Density-matrix bounds for H₃NSH⁺ as N–S–H4 bends, (6e, 6o)

The model geometry is Cs, with these bond lengths in Å: N–S 1.81; N–H1, N–H2 1.03; N–H3 1.03; S–H4 1.35. Angles: H3–N–S 107°, H1–N–S 112°, H4–S–N 93°. Dihedrals: H1–N–S–H4 62°, H3–N–S–H4 180°. From there the angle N–S–H4 is set to θ = 75°, 90°, 105°, 120°, 135°, 150°, 165° and 180°, the two arms turning rigidly. At each point H is the Coulomb Hamiltonian of 6 electrons in the 6 natural orbitals of a ¹A′ CASSCF/cc-pVDZ solution, with 10 inner orbitals (7 a′, 3 a″) kept full. This finite model is defined by its integrals in double precision, and its lower bounds say nothing about the continuum.

Orbitals at 90° (Cs labels; main atomic weights):
1 (a′): σ(N–H3); N 2p 48%, H3 1s 27%
2 (a′): σ(S–H4); S 3p 50%, H4 1s 29%
3 (a′): σ(N–S); N 2p 51%, S 3p 32%
4 (a′): σ*(N–S); S 3p 54%, N 2p 24%, non-valence 11%
5 (a′): σ*(S–H4); H4 1s 53%, S 3p 36%
6 (a′): σ*(N–H3); H3 1s 60%, N 2p 24%

E(θ) is H's lowest singlet eigenvalue, in millihartree (mEh) from −454.039 hartree. The correlation energy will mean its depth below the restricted Hartree–Fock solution of H that is reached from Φ, the closed-shell determinant of these orbitals with most weight in that state. How do the lower bounds hold up along this path, and do MP2 or coupled cluster fall below them?

Energy bounds are rounded outwards (lower ones down, upper ones up), and MP2, CCSD and CCSD(T) energies towards E. The bounds' gaps, and the percentages that follow, come from the printed numbers.

⟨H⟩ is linear in the one- and two-electron density matrices (the moments), so its minimum under conditions that every state obeys is a lower bound, here certified in interval arithmetic. The minimizing moments are called the optimum. With annihilators a, occupations n = a†a and their total N, ⟨B†B⟩ ≥ 0 for any linear combination B of monomials aa (D), a†a† (Q) or a†a (G). For aaa (T1) or a†aa (T2), the three-electron terms cancel in ⟨B†B + BB†⟩ ≥ 0. The moments are spin-invariant, and obey the sum rules ⟨X(N − 6)⟩ = ⟨XS_z⟩ = 0 for X = 1 or a†a.

Full CI gives the trial state Ψ (¹A′), which is numerically exact, so the gaps below are the lower bounds' own slack.
θ | natural occupations | weight of Φ | correlation energy | E ≤
75° | 1.98 1.98 1.97 0.03 0.02 0.02 | 0.96 | 65.2 | −48.697
90° | 1.98 1.98 1.97 0.03 0.02 0.02 | 0.96 | 63.1 | −63.025
105° | 1.98 1.98 1.97 0.03 0.02 0.02 | 0.96 | 62.9 | −59.027
120° | 1.98 1.97 1.97 0.04 0.02 0.02 | 0.96 | 64.3 | −41.200
135° | 1.98 1.97 1.96 0.05 0.02 0.02 | 0.96 | 67.2 | −12.007
150° | 1.98 1.96 1.95 0.06 0.02 0.02 | 0.95 | 71.5 | 26.664
165° | 1.98 1.96 1.93 0.09 0.02 0.02 | 0.94 | 77.3 | 72.296
180° | 1.98 1.96 1.88 0.15 0.02 0.02 | 0.91 | 78.9 | 117.621

Lower bounds, with each gap as a share of the correlation energy:
θ | DQ | DQG | DQG+T1 | DQG+T1+T2
75° | −164.0 (177%) | −51.36 (4.1%) | −49.197 (0.77%) | −48.776 (0.12%)
90° | −163.0 (158%) | −65.65 (4.2%) | −63.462 (0.69%) | −63.097 (0.11%)
105° | −156.5 (155%) | −61.72 (4.3%) | −59.478 (0.72%) | −59.098 (0.11%)
120° | −139.0 (152%) | −44.02 (4.4%) | −41.739 (0.84%) | −41.272 (0.11%)
135° | −111.4 (148%) | −14.97 (4.4%) | −12.631 (0.93%) | −12.082 (0.11%)
150° | −77.0 (145%) | 23.49 (4.4%) | 25.951 (1.0%) | 26.584 (0.11%)
165° | −47.7 (155%) | 68.74 (4.6%) | 71.463 (1.1%) | 72.207 (0.12%)
180° | −32.4 (190%) | 113.45 (5.3%) | 116.570 (1.3%) | 117.517 (0.13%)
mean seconds | 0.05 | 0.1 | 0.2 | 1.2

Next is the DQG optimum, uncertified. An eigenvalue is the least value of a condition's mean square over B with coefficients of norm 1 (– if above −10⁻⁵).
θ | DQG gap | largest difference from Ψ's occupations | T1 eigenvalue | T2 eigenvalue | gap closed by T1
75° | 2.663 | 0.0028 | −0.0028 | −0.0043 | 81%
90° | 2.625 | 0.0021 | −0.0029 | −0.0043 | 83%
105° | 2.693 | 0.0017 | −0.0030 | −0.0045 | 83%
120° | 2.82 | 0.0026 | −0.0028 | −0.0045 | 81%
135° | 2.963 | 0.0042 | −0.0029 | −0.0046 | 79%
150° | 3.174 | 0.0059 | −0.0032 | −0.0049 | 78%
165° | 3.556 | 0.0085 | −0.0037 | −0.0054 | 77%
180° | 4.171 | 0.017 | −0.0050 | −0.0063 | 75%

At 90°, Ψ has the leading weights |222000⟩ 0.964, |220200⟩ 0.010, |202020⟩ 0.0060 (digits are occupations of that point's natural orbitals, in order). The DQG optimum violates T1, for example on orbitals 1 [σ(N–H3)], 2 [σ(S–H4)], 3 [σ(N–S)], 4 [σ*(N–S)] and 6 [σ*(N–H3)]. Take B₁ = a₆↓a₃↑a₁↑, B₂ = a₄↑a₃↑a₂↓ and B₃ = a₄↑a₃↓a₃↑ (braces are anticommutators).
rounded mean of | Ψ | DQG
{B₁†, B₁} = n₁↑n₃↑n₆↓ + (1−n₁↑)(1−n₃↑)(1−n₆↓) = 1 − n₁↑ − n₃↑ − n₆↓ + n₁↑n₃↑ + n₁↑n₆↓ + n₃↑n₆↓ | 0.0022 | 0.0017
{B₂†, B₂} = n₂↓n₃↑n₄↑ + (1−n₂↓)(1−n₃↑)(1−n₄↑) | 0.0025 | 0.0016
{B₃†, B₃} = n₃↑n₃↓n₄↑ + (1−n₃↑)(1−n₃↓)(1−n₄↑) | 0.0010 | 0.0013
{B₁†, B₂} = [n₃↑ + (1−n₃↑)]a†₁↑a†₆↓a₄↑a₂↓ = a†₁↑a†₆↓a₄↑a₂↓ | 0.0000 | 0.0005
{B₁†, B₃} = −[n₃↑ + (1−n₃↑)]a†₁↑a†₆↓a₄↑a₃↓ = −a†₁↑a†₆↓a₄↑a₃↓ | 0.0003 | 0.0015
{B₂†, B₃} = −[n₃↑n₄↑ − (1−n₃↑)(1−n₄↑)]a†₂↓a₃↓ = (1 − n₃↑ − n₄↑)a†₂↓a₃↓ | −0.0013 | −0.0017
For B = B₁ − B₂ − B₃, the last column gives ⟨B†B + BB†⟩ = 0.0017 + 0.0016 + 0.0013 − 2×0.0005 − 2×0.0015 − 2×0.0017 = −0.0028, against 0.0025 in Ψ. Alone, this 3×3 block gives E ≥ −65.57, closing 3.0% of the gap.

That optimum also violates T2, for example on orbitals 1 [σ(N–H3)], 2 [σ(S–H4)], 3 [σ(N–S)], 4 [σ*(N–S)] and 6 [σ*(N–H3)]. Take B₁ = a†₁↓a₄↑a₂↑, B₂ = a†₁↓a₄↑a₃↑ and B₃ = a†₄↓a₆↑a₄↑.
rounded mean of | Ψ | DQG
{B₁†, B₁} = (1−n₁↓)n₂↑n₄↑ + n₁↓(1−n₂↑)(1−n₄↑) = n₁↓ − n₁↓n₂↑ − n₁↓n₄↑ + n₂↑n₄↑ | 0.0088 | 0.0072
{B₂†, B₂} = (1−n₁↓)n₃↑n₄↑ + n₁↓(1−n₃↑)(1−n₄↑) | 0.0018 | 0.0013
{B₃†, B₃} = n₄↑(1−n₄↓)n₆↑ + (1−n₄↑)n₄↓(1−n₆↑) | 0.0013 | 0.0012
{B₁†, B₂} = [(1−n₁↓)n₄↑ − n₁↓(1−n₄↑)]a†₂↑a₃↑ = −(n₁↓ − n₄↑)a†₂↑a₃↑ | 0.0037 | 0.0031
{B₁†, B₃} = −[n₄↑ + (1−n₄↑)]a†₂↑a†₄↓a₆↑a₁↓ = −a†₂↑a†₄↓a₆↑a₁↓ | 0.0000 | −0.0005
{B₂†, B₃} = −[n₄↑ + (1−n₄↑)]a†₃↑a†₄↓a₆↑a₁↓ = −a†₃↑a†₄↓a₆↑a₁↓ | 0.0003 | 0.0015
For B = B₁ − 2B₂ + 2B₃, the last column gives ⟨B†B + BB†⟩ = 0.0072 + 4×0.0013 + 4×0.0012 − 4×0.0031 − 4×0.0005 − 8×0.0015 = −0.0092, against 0.0040 in Ψ. Alone, this 3×3 block gives E ≥ −65.57, closing 3.0% of the gap.

At 180°, where the DQG gap is largest in mEh, Ψ has the leading weights |222000⟩ 0.907, |220200⟩ 0.054, |202200⟩ 0.011. The DQG optimum violates T2, for example on orbitals 1 [σ(N–H3)], 4 [σ*(N–S, S–H4)], 5 [σ*(N–S, N–H, S–H)] and 6 [σ*(N–H3, S–H4)]. Take B₁ = a†₄↓a₅↑a₁↑ and B₂ = a†₄↓a₆↑a₁↑.
rounded mean of | Ψ | DQG
{B₁†, B₁} = n₁↑(1−n₄↓)n₅↑ + (1−n₁↑)n₄↓(1−n₅↑) = n₄↓ − n₁↑n₄↓ + n₁↑n₅↑ − n₄↓n₅↑ | 0.0021 | 0.0009
{B₂†, B₂} = n₁↑(1−n₄↓)n₆↑ + (1−n₁↑)n₄↓(1−n₆↑) | 0.0023 | 0.0007
{B₁†, B₂} = [n₁↑(1−n₄↓) − (1−n₁↑)n₄↓]a†₅↑a₆↑ = (n₁↑ − n₄↓)a†₅↑a₆↑ | 0.0018 | 0.0025
In the last column the cross term's size exceeds the Cauchy–Schwarz limit √(0.0009×0.0007) = 0.0008. For B = B₁ − B₂, ⟨B†B + BB†⟩ = 0.0009 + 0.0007 − 2×0.0025 = −0.0034, against 0.0008 in Ψ. Alone, this 2×2 block gives E ≥ 113.60, closing 3.6% of the gap.

That optimum also violates T1, for example on orbitals 2 [σ(N–S, S–H4)], 3 [nonbonding] and 4 [σ*(N–S, S–H4)]. Take B₁ = a₃↑a₂↓a₂↑ and B₂ = a₄↓a₄↑a₃↑.
rounded mean of | Ψ | DQG
{B₁†, B₁} = n₂↑n₂↓n₃↑ + (1−n₂↑)(1−n₂↓)(1−n₃↑) = 1 − n₂↑ − n₂↓ − n₃↑ + n₂↑n₂↓ + n₂↑n₃↑ + n₂↓n₃↑ | 0.9152 | 0.9124
{B₂†, B₂} = n₃↑n₄↑n₄↓ + (1−n₃↑)(1−n₄↑)(1−n₄↓) | 0.0119 | 0.0094
{B₁†, B₂} = [n₃↑ + (1−n₃↑)]a†₂↑a†₂↓a₄↓a₄↑ = a†₂↑a†₂↓a₄↓a₄↑ | −0.1020 | −0.1023
In the last column the cross term's size exceeds the Cauchy–Schwarz limit √(0.9124×0.0094) = 0.0926. For B = B₁ + 8B₂, ⟨B†B + BB†⟩ = 0.9124 + 64×0.0094 − 16×0.1023 = −0.1228, against 0.0448 in Ψ. Alone, this 2×2 block gives E ≥ 113.55, closing 2.4% of the gap.

MP2, CCSD (iterated from the CISD amplitudes) and CCSD(T) are floating-point values for the same H, on the restricted Hartree–Fock solution that Φ relaxes to.
θ | HOMO–LUMO gap (hartree) | MP2 | CCSD | CCSD(T)
75° | 0.91 | −30.8 | −48.590 | −48.622
90° | 1.00 | −45.6 | −62.926 | −62.958
105° | 1.01 | −41.5 | −58.912 | −58.957
120° | 0.93 | −22.9 | −41.056 | −41.121
135° | 0.84 | 7.8 | −11.823 | −11.916
150° | 0.73 | 48.9 | 26.91 | 26.772
165° | 0.62 | 98.2 | 72.68 | 72.436
180° | 0.47 | 147.0 | 118.49 | 117.86
All the values shown lie above the upper bounds, and so above E.

One point's lower bound and another's upper bound enclose E(180°) − E(90°), which the trial energies put at 180.646.
conditions | at least | at most | width over that
DQG | 113.45 − (−63.025) = 176.475 | 117.621 − (−65.65) = 183.271 | 3.8%
DQG+T1 | 116.570 − (−63.025) = 179.595 | 117.621 − (−63.462) = 181.083 | 0.82%
DQG+T1+T2 | 117.517 − (−63.025) = 180.542 | 117.621 − (−63.097) = 180.718 | 0.097%
DQG proves that 90° is the lowest of these points in this orbital space, whereas DQ cannot rule out 75°, 105°, 120°, 135° or 150°.